A quantum dot of six unit cubes in two layers

Layer 1:
· · ·
A B C
D · ·

Layer 2:
· E ·
· F ·
· · ·

Layers are stacked along z, with x to the right and y up the page. Bound the lowest eigenvalue λ of the continuum −∇² in the union of A to F, with ψ = 0 on its surface. How much does λ rise when one cube is removed?

Bounds, including those on each rise, are rounded outwards (lower ones down, upper ones up). Gaps and rises come from the printed bounds.

Enlarging the dot lowers λ, so the enclosing 3×3×2 box gives λ ≥ π²(1/9 + 1/9 + 1/4) ≥ 4.660. The ball of the same volume 6, with a radius just under 1.1273, lies lower too (Faber–Krahn), so λ ≥ π²/1.1273² ≥ 7.766. Along a wall-to-wall chord of length ℓ, the kinetic energy is at least π²/ℓ² per unit probability. Summed over the axis-parallel chords through a point, 1/ℓ² is 1/9 + 1/4 + 1 = 49/36 in A and B; 1/4 + 1/4 + 1 = 3/2 in F; 1/9 + 1 + 1 = 19/9 in C; 1/4 + 1 + 1 = 9/4 in D and E. So λ ≥ 49π²/36 ≥ 13.43.

A plane section, which costs at least its own lowest level (certified separately), can replace two of the chords. Each cube then pays for its section and for the chord normal to it.

normal | sections and their lower bounds | a cheapest cube | λ ≥
x | BEF 9.58; AD 12.33; C 19.73 | B: 9.58 + π²/9 | 10.67
y | ABCF 8.10; D, E 19.73 | A: 8.10 + π²/4 | 10.56
z | ABCD 9.35; EF 12.33 | B: 9.35 + π²/4 | 11.81

The inscribed 3×1×1 box ABC gives λ ≤ 19π²/9 ≤ 20.84. A better trial state mixes the normalized ground states of four boxes, each extended by zero: u₁ on ABC (3×1×1, level 20.84), u₂ on AD (1×2×1, level 22.21), u₃ on BF (1×1×2, level 22.21) and u₄ on EF (1×2×1, level 22.21). Where they overlap, (∫uᵢuⱼ, ∫∇uᵢ·∇uⱼ) is (0.214, 2.89) for u₁u₂; (0.429, 5.78) for u₁u₃; (0.360, 5.34) for u₃u₄. These are rounded to the safe side, and ψ = 10u₁ + 3u₂ + 8u₃ + 3u₄ has ∫ψ² ≥ 280.76 and ∫|∇ψ|² ≤ 5259.74, so λ ≤ 18.74.

Hersch's method gives each shared face its own number p, and adds p∫ψ² over that face to the energy on one side and −p∫ψ² on the other, which changes nothing in total. Each cube then separates into intervals with these Robin coefficients at their ends (∞ at walls), and λ is at least the lowest cube's level. The table gives each interval's two coefficients and its ground state, with rounded constants and coordinates measured within the cube, and adds up the exact levels, each rounded down.

cube | x ends: ground state | y | z | level ≥
A | (∞, −0.8): sin(0.759x) | (2, ∞): sin(2.29(1−y)) | (∞, ∞): sin(πz) | 0.57 + 5.23 + 9.86 = 15.66
B | (0.8, 2): cos(1.45x − 0.50) | (∞, ∞): sin(πy) | (∞, 0.8): sin(1.96z) | 2.09 + 9.86 + 3.83 = 15.78
C | (−2, ∞): sinh(1.92(1−x)) | (∞, ∞): sin(πy) | (∞, ∞): sin(πz) | −3.67 + 9.86 + 9.86 = 16.05
D | (∞, ∞): sin(πx) | (∞, −2): sinh(1.92y) | (∞, ∞): sin(πz) | 9.86 − 3.67 + 9.86 = 16.05
E | (∞, ∞): sin(πx) | (−2, ∞): sinh(1.92(1−y)) | (∞, ∞): sin(πz) | 9.86 − 3.67 + 9.86 = 16.05
F | (∞, ∞): sin(πx) | (∞, 2): sin(2.29y) | (−0.8, ∞): sin(0.759(1−z)) | 9.86 + 5.23 + 0.57 = 15.66

Hence λ ≥ 15.66, set by A and F, which beats the planes' 11.81. Subdividing tightens this. Each row below uses the optimal p on its grid for the lower bound, and Rayleigh–Ritz with piecewise triquadratic functions for the upper one. Graded parts grow as 1:3:5 from both ends.

parts per side | numbers p | functions | lower | upper | gap/upper | time
1 | 5 | 11 | 15.78 | 17.64 | 11% | 10 ms
2 equal | 92 | 207 | 16.15 | 17.36 | 7.0% | 30 ms
4 equal | 944 | 2303 | 16.65 | 17.20 | 3.2% | 0.2 s
4 graded | 944 | 2303 | 16.79 | 17.17 | 2.2% | 0.2 s
6 graded | 3420 | 8591 | 16.95 | 17.15 | 1.2% | 1.0 s

Removing a cube can only raise λ. The same method encloses the new level, here for five of the cubes, favouring the well-occupied ones, beside the (uncertified) probability that each held before. Rises are measured from [16.95, 17.15].

removed | probability | lower | upper | rise
A, which cuts off D | 15% | 18.19 | 18.51 | 6.0% to 9.3%
B, which cuts off C and AD | 52% | 22.20 | 22.24 | 29% to 32%
C | 5.1% | 17.64 | 18.02 | 2.8% to 6.4%
D | 2.0% | 17.11 | 17.45 | at most 3.0%
F, which cuts off E | 23% | 19.11 | 19.31 | 11% to 14%